A moment bootstrap for the Kondo lattice model on the chain at n = 1/2

Spin-½ electrons move on an infinite one-dimensional lattice. Each site i also has a localized spin ½, labelled i′. The bonds are j–(j+1). Each site has two bonds.

  H = −Σ_bonds t T_ij + Σ_sites J_K S_i·S_i′,

with T_ij = Σ_σ (c†_iσ c_jσ + h.c.), n_i = n_i↑ + n_i↓ and S_i the spin at i. Here t = 1 and J_K = −2. There are n = 1/2 electrons per site, and e is the ground-state energy per site. Which families of operators raise the lower bound on e most?

Bounds on e are rounded outwards (lower ones down, upper ones up), and a tiny safety margin can shift even round values. Gaps and percentages come from the rounded bounds.

For any operators O_a, the matrix ⟨O_a† O_b⟩ is positive semidefinite. The expectation values (moments) of a ground state averaged over the symmetries of H obey this. So the least energy of all symmetric moments that do, and that have the given density, is a lower bound, which a sum of squares certifies. The equation of motion
  [c_1↑, H] = −[c_0↑ + c_2↑] − (S_1′·σ c_1)↑
suggests which O to try, with σ the Pauli matrices.

Positive density matrices on single bonds, kept throughout, give e ≥ −1.25001. At that optimum the amplitudes g = ⟨c†_i↑ c_j↑⟩ around the unprimed orbital of a site have Σg² = 2 × 0.250² ≈ 0.125, within Pauli's limit ⟨n↑⟩(1 − ⟨n↑⟩) = 0.250 × 0.750 ≈ 0.188. Operators are taken from windows: those of radius 0 to 6, counted in bonds, around the site 0 hold 1, 3, 5, 7, 9, 11 and 13 sites. Taking as O every c_i and c†_i in the largest window gives −1.15794. That optimum has Σg² = 2 × 0.227² ≈ 0.103. The orbital is empty, spin up, spin down or doubly occupied with probabilities 0.500, 0.250, 0.250 and 0, for which Cauchy–Schwarz allows 0.250(√0.500 + √0)² ≈ 0.125. Adding b_iσ = (2n_i,−σ − 1)c_iσ and S_i′ c_i gives −1.07205. With windows of radius 0, 1, 2, 3, 5 and 6 this bound is −1.25001, −1.20873, −1.09011, −1.08247, −1.07314 and −1.07205.

Upper bounds come from trial states. Uncorrelated sites, filled at random so as to minimize just the on-site terms, have energy −0.25. A Fermi sea among frozen local spins (hardly any net spin) gives e ≤ −0.98939. Matrix-product states of bond dimension 16, 40 and 100 give e ≤ −1.01274, −1.01524 and −1.01590. A gap is the distance from a lower bound to −1.01590, relative to the energy −0.25 + 1.01590 = 0.76590 gained over the uncorrelated sites.

Each round now tries every remaining family and keeps the best. One-site operators fill the window of radius 5, and the others that of radius 4, which has 8 bonds. Here a pair i, j is a bond; a triple i, j, k is any three connected sites; l is two bonds from i; ñ_i = n_i − 1. Adjoints and all spin components are included, and an index may be primed. The 3-site ρ is the density matrix of the sites 0 1 2. A ground state also has ⟨[H, O]⟩ = 0, which is tried for number-conserving O of low degree whose equation needs no new moments. Trials above a size limit were skipped. Each entry is the rise of the rounded lower bound, in percent of the distance 0.05615 from −1.07205 to the upper bound, and 0 stands for anything under 0.05.
family | new moments at first | round 1 | round 2 | round 3 | round 4
{n_i, n_i², S_i S_i′, S_i, c†_i c_j} | 174 | 0.4 | 0 | 0 | not tried
{c_i c_i, c_i c_j} | 31 | 0 | 0 | 0 | 0
ñ_i c_j | 76 | 2.0 | 1.2 | 0.4 | not tried
S_i c_j | 278 | 48.4 | kept | kept | kept
c†_i c_j c_j | 76 | 0.6 | 1.8 | 0.6 | not tried
S_i S_j | 193 | 0 | 0.1 | 0 | not tried
{c†_i b_j, b†_i b_j} | 155 | 0 | 0 | 0 | not tried
S_i b_j | 278 | 7.7 | 2.3 | 1.8 | not tried
c†_i c_j c_k | 332 | 0.4 | 1.3 | 0.5 | not tried
c†_i c_l | 26 | 0 | 0 | 0 | 0
S_i c_l | 258 | 9.0 | 9.3 | 3.4 | kept
3-site ρ | 717 | 14.8 | 10.1 | kept | kept
⟨[H, O]⟩ = 0 | 0 | no equations | 0.9 | 0.2 | 0.5
Once S_i c_j is in, the gain from c†_i c_j c_j grows from 0.6% to 1.8%. Once S_i c_j is in, the gain from ⟨[H, O]⟩ = 0 grows from 0% to 0.9%. Most of what S_i b_j offered in round 1 is also supplied by S_i c_j.

In the ladder each row adds to those above it. The last columns are some uncertified means at one optimum. Sums and limits use their unrounded values.
added | moments | largest matrix | seconds for this solve alone | lower bound | gap | S_i·S_i′ | T_ij | Σg² | its Cauchy–Schwarz limit
bonds only | 36 | 10 | <0.1 | −1.25001 | 31% | 0.125 | 1.000 | 0.125 | 0.125
c_i | 47 | 13 | <0.1 | −1.15794 | 19% | 0.125 | 0.908 | 0.103 | 0.125
{b_i, S_i′ c_i} | 113 | 39 | <0.1 | −1.07205 | 7.3% | 0.109 | 0.855 | 0.091 | 0.177
S_i c_j | 391 | 71 | 0.4 | −1.04490 | 3.8% | 0.098 | 0.848 | 0.090 | 0.183
3-site ρ | 1078 | 71 | 7 | −1.03923 | 3.0% | 0.094 | 0.852 | 0.091 | 0.183
S_i c_l | 1488 | 99 | 11 | −1.03731 | 2.8% | 0.093 | 0.851 | 0.090 | 0.183
⟨[H, O]⟩ = 0 | 1488 | 99 | 11 | −1.03703 | 2.8% | 0.092 | 0.853 | 0.091 | 0.184

From the bound −1.03703 after round 4, leaving out c_i costs 0.03534; {b_i, S_i′ c_i} costs 0.03393; S_i c_j costs 0.02195; 3-site ρ costs 0.00216; S_i c_l costs 0.00211; ⟨[H, O]⟩ = 0 costs 0.00028.

The gap 0.02113 of the best bound splits among the terms of H by the difference of their uncertified means:
term | coefficient per site | mean in the bound | in the best trial state | part of the gap
S_i·S_i′ | −2 | 0.0921 | 0.0858 | 0.0126
T_ij | −1 | 0.8529 | 0.8443 | 0.0086
These approximate parts add up to 0.0212.

Result: −1.03703 ≤ e ≤ −1.01590, a gap of 2.8%. The best mean-field energy found, −0.98939, is too high by 0.02651 to 0.04764.